Spectral gap of a quantum graph with 13 vertices and 15 wires

The wires are AB, AE, AH, BC, BD, BE, CD, CJ, DK, EF, FG, FI, GH, GL, HM of length 1. The Hamiltonian is −d²/dx², with ψ continuous and outgoing slopes that add up to zero at each vertex, so λ₁ = 0. Bound the gap λ₂. How far does it fall when a wire is cut at its midpoint?

Bounds are rounded outwards (lower ones down, upper ones up). Percentages and ratios come from the printed bounds.

Cutting CJ, DK, FI, GL or HM disconnects the graph, so rearrangement compares it only with an interval of the same length 15 (Nicaise): λ₂ ≥ π²/225 ≥ 0.0438.

From above, take ψ linear on each wire, with A = −1, B = 5, C = 10, D = 10, E = −1, F = −7, G = −9, H = −7, I = −8, J = 11, K = 11, L = −10, M = −8.

wire | ℓ | ∫ψ′² | ∫ψ | ∫ψ²
AB | 1 | 36 | 2 | 7
AE | 1 | 0 | −1 | 1
AH | 1 | 36 | −4 | 19
BC | 1 | 25 | 15/2 | 175/3
BD | 1 | 25 | 15/2 | 175/3
BE | 1 | 36 | 2 | 7
CD | 1 | 0 | 10 | 100
CJ | 1 | 1 | 21/2 | 331/3
DK | 1 | 1 | 21/2 | 331/3
EF | 1 | 36 | −4 | 19
FG | 1 | 4 | −8 | 193/3
FI | 1 | 1 | −15/2 | 169/3
GH | 1 | 4 | −8 | 193/3
GL | 1 | 1 | −19/2 | 271/3
HM | 1 | 1 | −15/2 | 169/3
all | 15 | 207 | 1/2 | 822

With its mean removed, λ₂ ≤ 207/(822 − (1/2)²/15) = 12420/49319 ≤ 0.2519.

On all such functions, ∫ψ′² − 0.24∫ψ² has the diagonal (2.76, 3.68, 2.76, 2.76, 2.76, 2.76, 2.76, 2.76, 0.92, 0.92, 0.92, 0.92, 0.92) and the off-diagonals −1.04 for ℓ = 1. Of its pivots 2.76, 3.29, 2.43, 1.66, 1.36, 1.96, 2.21, 1.05, −0.108, 2.37, 1.10, 0.245, 0.125, one is negative, so these functions' gap exceeds 0.24. The rest of a general ψ vanishes at the vertices, adds its energy without a cross term, and costs at least π². By Cauchy–Schwarz, 1/λ₂ ≤ 1/0.24 + 1/π², so λ₂ ≥ 0.2343. Dividing the wires into equal elements, the same two arguments give:

length | nodes | lower | upper | width/upper | time
1 | 13 | 0.2448 | 0.2511 | 2.5% | 1 ms
1/2 | 28 | 0.2457 | 0.2473 | 0.65% | 2 ms
1/4 | 58 | 0.24590 | 0.24630 | 0.16% | 3 ms
1/8 | 118 | 0.245959 | 0.246056 | 0.039% | 8 ms

On a wire of length ℓ, a solution of energy k² is fixed by its end values, which allows an exact count. The number of levels below k² is Σ⌊kℓ/π⌋ plus the number of negative Gaussian pivots of the vertex matrix with diagonal Σ cot kℓ and off-diagonals −1/sin kℓ.

Here every kℓ is below π, so only the pivots count.

k | pivots, A to M | count
0.49596 | 5.54, 6.60, 4.88, 3.30, 2.67, 3.89, 4.41, 1.95, −0.413, 3.15, 2.03, 0.425, 1.4×10⁻⁵ | 1
0.49597 | 5.54, 6.60, 4.88, 3.30, 2.67, 3.89, 4.41, 1.95, −0.413, 3.15, 2.03, 0.424, −0.00027 | 2

The count alone gives 0.2459763 ≤ λ₂ ≤ 0.2459863, and its lower bound is 5.6 times the first one.

A cut only removes a constraint, so it cannot raise λ₂. The same count is repeated for each wire that lies on a loop.

cut | trial ψ at its vertices | new λ₂ ≥ | new λ₂ ≤ | change of midpoint
AB | −1, 5 | 0.15531 | 0.15532 | −37%
AH | −1, −7 | 0.12037 | 0.12038 | −51%
BE | 5, −1 | 0.15531 | 0.15532 | −37%
EF | −1, −7 | 0.12037 | 0.12038 | −51%
BC | 5, 10 | 0.16906 | 0.16907 | −31%
BD | 5, 10 | 0.16906 | 0.16907 | −31%
FG | −7, −9 | 0.17804 | 0.17805 | −28%
GH | −9, −7 | 0.17804 | 0.17805 | −28%
AE | −1, −1 | 0.24597 | 0.24598 | unresolved
CD | 10, 10 | 0.24597 | 0.24598 | unresolved

Among these, the largest fall is 51%, for AH or EF.